Barta bounds for the 2pπ level of NeN¹⁶⁺ at R = 0.25

An electron in ℝ³ has H = −½Δ − 10/r_A − 7/r_B in atomic units, with A and B fixed 0.25 apart. With ξ = (r_A+r_B)/0.25 and η = (r_B−r_A)/0.25, 2pπ is ρe^(iφ)f(ξ)g(η), in cylindrical ρ and φ, where f has no node and g has no node. We enclose its energy E without any integral.

Bounds are rounded outwards (lower ones down, upper ones up). Gaps come from the printed bounds.

The atomic ψ = ρe^(iφ)exp(−5r_A) has Hψ/ψ = −25/2 − 7/r_B, which has no floor. With both cusps, ρe^(iφ)exp(−5r_A − (7/2)r_B) has Hψ/ψ = −149/8 − (35/2)cos θ, where AB subtends θ at the electron, so −289/8 ≤ E ≤ −9/8.

For E = −32p², 2r_Ar_B(H−E) acts on fg as the sum of
X = −(ξ²−1)∂² − 4ξ∂ + p²(ξ²−1) − 4.25ξ and Y = −(1−η²)∂² + 4η∂ + p²(1−η²) − 0.75η.
X's lowest eigenvalue α and Y's lowest β grow with p and cancel at 2pπ, so α + β ≥ 0 at some p proves E ≥ −32p². By Barta's inequality they lie within the ranges of Xf/f and Yg/g for positive trial functions.

From below, take p = 0.985, t = (ξ−1)/(ξ+1) in [0,1), and f = (ξ+1)^(0.16) e^(−0.985ξ)h(t). Then Xf/f has the term (1.97×2.16 − 4.25)ξ ≥ 0.0052, and the rest is −0.6352 − 0.1856t − [t(1−t)²h″ + (2 − 5.62t − 0.32t²)h′]/h. Put h = exp(∫v dt) with v = 0.03. That makes the rest
−0.6952 − 0.0179t + 0.0114t² − 0.0009t³,
whose turning and end values are −0.6952 at t = 0, −0.7027 at 0.88 and −0.7026 at 1. Adding the ξ term's 0.0052, α ≥ −0.698.
Put g = exp(∫v dη) with v = 0.2 + 0.2η. Then Yg/g = 0.9702 − 0.75η − 0.9702η² − (1−η²)(0.24 + 0.08η + 0.04η²) + 4η(0.2 + 0.2η)
= 0.7302 − 0.03η + 0.0298η² + 0.08η³ + 0.04η⁴,
whose turning and end values are 0.7500 at η = −1, 0.7260 at 0.24 and 0.8500 at 1. So β ≥ 0.725, α + β ≥ 0.027, and E ≥ −32(0.985)² ≥ −31.05. Here and below, coefficients are shown rounded, but each step and value uses the exact ones.

From above, take p = 0.978, and f = (ξ+1)^(0.172) e^(−0.978ξ)h(t). Then Xf/f has the term (1.956×2.172 − 4.25)ξ ≤ −0.001568, and the rest is −0.6804 − 0.2016t − [t(1−t)²h″ + (2 − 5.568t − 0.344t²)h′]/h. Put h = exp(∫v dt) with v = 0.034. That makes the rest
−0.7484 − 0.0134t + 0.0140t² − 0.0012t³,
whose turning and end values are −0.7484 at t = 0, −0.7518 at 0.51 and −0.7490 at 1. Adding the ξ term's −0.001568, α ≤ −0.750.
Put g = exp(∫v dη) with v = 0.199 + 0.175η. Then Yg/g = 0.9565 − 0.75η − 0.9565η² − (1−η²)(0.2146 + 0.0697η + 0.0306η²) + 4η(0.199 + 0.175η)
= 0.7419 − 0.0237η − 0.0725η² + 0.0697η³ + 0.0306η⁴,
whose turning and end values are 0.6540 at η = −1, 0.7436 at −0.14, 0.7204 at 0.64 and 0.7460 at 1. So β ≤ 0.746, α + β ≤ −0.004, and E ≤ −32(0.978)² ≤ −30.60.

At p = 0.985, α's floor −0.698 becomes −0.82 without the coefficient 0.03. At p = 0.985, β's floor 0.725 becomes 0.05 without the coefficient 0.2 and −0.05 without the coefficient 0.2. Without (ξ+1)^(0.16), Xf/f would fall like −0.31ξ and give no bound.

Tuning p and the polynomials in the two exponents, of the listed degrees in t and η, gives these bounds on E. It starts from a fit to the finite-difference results below. The slack is how far the floors lie under α and β at the true p.
degrees | lower | upper | gap/(−E) | slack under α, β | time
0, 0 | −43.4 | −28.0 | 50% | 0.1, 1 | 4 ms
0, 1 | −36.2 | −29.2 | 23% | 0.1, 0.7 | 30 ms
1, 2 | −30.82 | −30.65 | 0.55% | 0.0003, 0.01 | 60 ms
1, 3 | −30.757 | −30.715 | 0.14% | 0.0003, 0.001 | 70 ms
2, 4 | −30.7489 | −30.7463 | 0.0085% | <10⁻⁶, 0.0002 | 70 ms
3, 6 | −30.747570 | −30.747527 | 0.00014% | <10⁻⁶, 3×10⁻⁶ | 0.1 s

Finite differences, uncertified, give E ≈ −30.7475 and α = −β ≈ −0.7334. At degree 2, the best Yg/g touches its floor at −1.00 (weight 0.15) and 0.29 (weight 0.85), the weights being the Lagrange multipliers of the search for the highest floor. As a distribution these have ⟨η⟩ = 0.10 and ⟨η²⟩ = 0.22, against the true 0.08 and 0.21.